Weighted clusters for the spin-1/2 Heisenberg model in a field on the bilayer honeycomb lattice, J = (1, 0.5), h = 1.2

Spins 1/2 sit on the infinite bilayer honeycomb lattice. Its 2D cell has four sites (A1 to A4), and A2(−1,0) is A2 shifted by (−1,0) cells. Each cell's eight bonds form two symmetry classes:
class 1, J₁ = 1: A1–A2, A1–A2(−1,0), A1–A2(0,−1), A3–A4, A3–A4(1,0), A3–A4(0,1) (in a layer, making separate nets)
class 2, J₂ = 0.5: A1–A4, A2–A3 (rungs, making dimers)
H = Σ J Sᵢ·Sⱼ − h Σ Sᶻᵢ counts each bond once, with h = 1.2 and ħ = 1. Bound the ground-state energy per site, e.

Bounds are rounded outwards (lower ones down, upper ones up). Unless stated otherwise, gaps and percentages come from the printed numbers.

Let c₁, c₂ be the means of ⟨S·S⟩ over each class and m that of ⟨Sᶻ⟩ over the sites. Then e = 1.5 c₁ + 0.25 c₂ − 1.2 m. Let each bond take the field (12/35)|J| from each end. One bond splits by its total Sᶻ, with levels −0.75, 0.25, −13/140, 83/140 in class 1; −0.375, 0.125, −13/280, 83/280 in class 2. Term by term, e ≥ −(3/2) × 0.75 − (1/2) × 0.375 = −1.3125.

Any state bounds e from above. These repeat a unit along the given cell vectors, perhaps with commuting or disjoint gates on top, so that interval arithmetic can evaluate them on the infinite lattice.
optimized unit | repeated by | e ≤
four unentangled spins | (1,0) (0,1) | −0.5403
four spins with 8 commuting gates exp(−iθSᶻSᶻ), one a bond, in local axes | (1,0) (0,1) | −0.6428
one 12-site cluster | (1,1) (1,−2) | −0.6225
one 12-site cluster joined by three 4-site gates | (1,1) (1,−2) | −0.6573

For Anderson's cluster bound, spread one cell's total couplings, 6 for c₁, 1 for c₂ and −4.8 for m, over the matching terms in a cluster, to make an operator W. Averaged over its symmetry copies, ⟨W⟩ = 4e in the ground state, so e ≥ λ/4 for its lowest eigenvalue λ. The weights can be tuned, and other terms added with weights that cancel over equivalent places, since neither changes that average. These are six of 38 clusters tried with tuned weights, each the best trade-off of bound and simplicity in its size range, except V, picked as a weaker contrast:
I, A1 with its four neighbours: A1, A4, A2, A2(−1,0), A2(0,−1)
II, a class-1 bond with five of its six neighbours: A1, A2, A3, A1(1,0), A1(0,1), A2(−1,0), A2(0,−1)
III, a class-1 bond with its six neighbours: A1, A2, A3, A4, A1(1,0), A1(0,1), A2(−1,0), A2(0,−1)
IV, A1 with its four neighbours and seven further sites: A1, A2, A4, A2(−1,0), A2(0,−1), A3, A3(−1,0), A3(0,−1), A1(1,−1), A1(−1,1), A1(−1,0), A1(0,−1)
V, a class-1 hexagon with six of its twelve neighbours: A1, A2, A1(1,0), A2(1,−1), A1(1,−1), A2(0,−1), A3, A4, A3(0,−1), A4(1,0), A3(1,−1), A4(1,−1)
VI, A1 with its four neighbours and nine further sites: A1, A4, A2, A2(−1,0), A2(0,−1), A3, A3(−1,0), A3(0,−1), A1(1,0), A1(−1,0), A1(0,1), A1(0,−1), A1(1,−1), A1(−1,1)

The table has certified lower bounds on e, with the number of free weights in brackets. The gap is from a row's best bound to the best trial state's energy, relative to that energy's magnitude, 0.6573.
cluster | sites | bonds by class | equal weights | tuned weights | added pair terms | added three-site terms | gap | seconds
I | 5 | 3+1 | −1.0317 | −0.7495 (2) | none free | none free | 14% | 0.2
II | 7 | 5+1 | −0.9252 | −0.7345 (6) | −0.7218 (18) | −0.7160 (53) | 8.9% | 0.6
III | 8 | 6+2 | −0.8689 | −0.7288 (4) | −0.7105 (12) | −0.7049 (33) | 7.2% | 2
IV | 12 | 10+4 | −0.8707 | −0.7089 (14) | −0.6872 (68) | not run | 4.5% | 10
V | 12 | 12+6 | −0.7556 | none free | none free | none free | 15% | 0.7
VI | 14 | 12+4 | −0.9093 | −0.7001 (7) | −0.6851 (27) | not run | 4.2% | 23
On VI, tuned weights close 83% of the gap from −0.9093 and added pair terms 6.0%. The 8 sites of III beat the 12 of V by 0.0507.

Number the sites of VI from 1 to 14. Each row's terms share its weight evenly.
for | terms | equal weight | mean in a ground state of that W | tuned weight
c₁ | 1–3, 1–4, 1–5 | 1.5 | −0.303 | 3.49
c₁ | 2–6, 2–7, 2–8 | 1.5 | −0.404 | 0.47
c₁ | 3–9, 3–11, 4–10, 4–14, 5–12, 5–13 | 3 | −0.439 | 2.04
c₂ | 1–2 | 0.25 | −0.218 | 0.53
c₂ | 3–6, 4–7, 5–8 | 0.75 | −0.233 | 0.47
m | 1 | −12/35 | 0.393 | −1.56
m | 2 | −12/35 | −0.293 | −0.31
m | 3, 4, 5 | −36/35 | −0.291 | −2.15
m | 6, 7, 8 | −36/35 | 0.422 | −0.23
m | 9, 10, 11, 12, 13, 14 | −72/35 | 0.418 | −0.55
Equal weights let m be −0.293 on site 2 but 0.422 on the equivalent site 6. Tuning gives these two terms the weights −0.31 and −0.077, and both means become 0.123 in a mixture of the tuned W's lowest states. For total Sᶻ = −1, 0, 1, 2, 3, W's lowest levels are −2.7528, −2.7835, −2.8004, −2.8001, −2.7728, and no other sector goes below the least of them. With these rounded weights, interval Cholesky factorization proves W ≥ −2.8004, so e ≥ −0.7001.

That optimum still tells apart operators that the lattice makes equivalent. Added terms equalize the sets (a), (b) and (c) in turn, each the best of up to four tried, using ten of the 20 further free weights.
set | added terms | mean just before its turn | weight
(a) | SˣSˣ + SʸSʸ on 1–9, 1–10, 1–11, 1–12, 1–13, 1–14 | 0.172 | −1.11
(a) | SˣSˣ + SʸSʸ on 3–4, 3–5, 4–5 | 0.172 | 0.3
(a) | SˣSˣ + SʸSʸ on 6–7, 6–8, 7–8 | 0.242 | 0.28
(a) | SˣSˣ + SʸSʸ on 9–11, 10–14, 12–13 | 0.249 | 0.56
(a) | SˣSˣ + SʸSʸ on 9–13, 10–12, 11–14 | 0.228 | −0.03
(b) | SˣSˣ + SʸSʸ on 1–6, 1–7, 1–8 | 0.163 | −0.36
(b) | SˣSˣ + SʸSʸ on 2–3, 2–4, 2–5 | 0.167 | −0.17
(b) | SˣSˣ + SʸSʸ on 6–9, 6–11, 7–10, 7–14, 8–12, 8–13 | 0.210 | 0.53
(c) | Sᶻ₁Sᶻ₉, Sᶻ₁Sᶻ₁₁, Sᶻ₁Sᶻ₁₃, Sᶻ₁Sᶻ₁₀, Sᶻ₁Sᶻ₁₂, Sᶻ₁Sᶻ₁₄ | 0.022 | −0.69
(c) | Sᶻ₃Sᶻ₄, Sᶻ₄Sᶻ₅, Sᶻ₃Sᶻ₅ | 0.025 | 0.5
(c) | Sᶻ₆Sᶻ₇, Sᶻ₇Sᶻ₈, Sᶻ₆Sᶻ₈ | 0.042 | 0.12
(c) | Sᶻ₁₀Sᶻ₁₄, Sᶻ₉Sᶻ₁₁, Sᶻ₁₂Sᶻ₁₃ | 0.064 | 0.22
(c) | Sᶻ₁₀Sᶻ₁₂, Sᶻ₉Sᶻ₁₃, Sᶻ₁₁Sᶻ₁₄ | 0.011 | −0.15
The ten earlier weights are now 3.51, 0.65, 1.84, 0.55, 0.45, −1.54, −0.41, −2.14, −0.25, −0.46. With this rounding, W ≥ −2.7430, so e ≥ −0.6858, a gain of 0.0143. With unrounded weights, the three steps bring 66%, 19% and 15% of the gain. The table's −0.6851 comes from a separate certificate, with all 27 free weights tuned to seven decimals.

The best lower bound is the table's entry for VI with added pair terms, whose certificate isn't printed. So −0.6851 ≤ e ≤ −0.6573, which is 0.1170 to 0.1448 below the unentangled state's −0.5403. Diagonalizing 16 sites with periods (2,−2) (1,1) gives an uncertified −0.6804.
uncertified mean | optimum of cluster VI | best trial state | difference × coefficient in e
c₁ | −0.3200 | −0.3019 | 0.0272
c₂ | −0.2233 | −0.2169 | 0.0016
m | 0.1244 | 0.1253 | −0.0011
The last column adds up to 0.0277, which differs from cluster VI's gap of 0.0278 owing to rounding.

Retuning cluster IV, without added terms, at other values of h gives these bounds, beside its uncertified means:
h | e ≥ | c₁ | c₂ | m
0.45 | −0.6500 | −0.38 | −0.24 | 0.04
0.7 | −0.6636 | −0.37 | −0.23 | 0.07
0.95 | −0.6835 | −0.36 | −0.23 | 0.09
1.45 | −0.7418 | −0.32 | −0.21 | 0.15
1.7 | −0.7820 | −0.30 | −0.20 | 0.17
2.2 | −0.8828 | −0.21 | −0.14 | 0.24
Used as a trial state at another h, the original ground state has energy e + (−m)(h − 1.2), which can't be below that row's bound. Since e ≤ −0.6573, h = 2.2 gives m ≤ (−0.8828 + 0.6573)/(−1) ≤ 0.226 and h = 0.45 gives m ≥ (−0.6500 + 0.6573)/0.75 ≥ 0.009.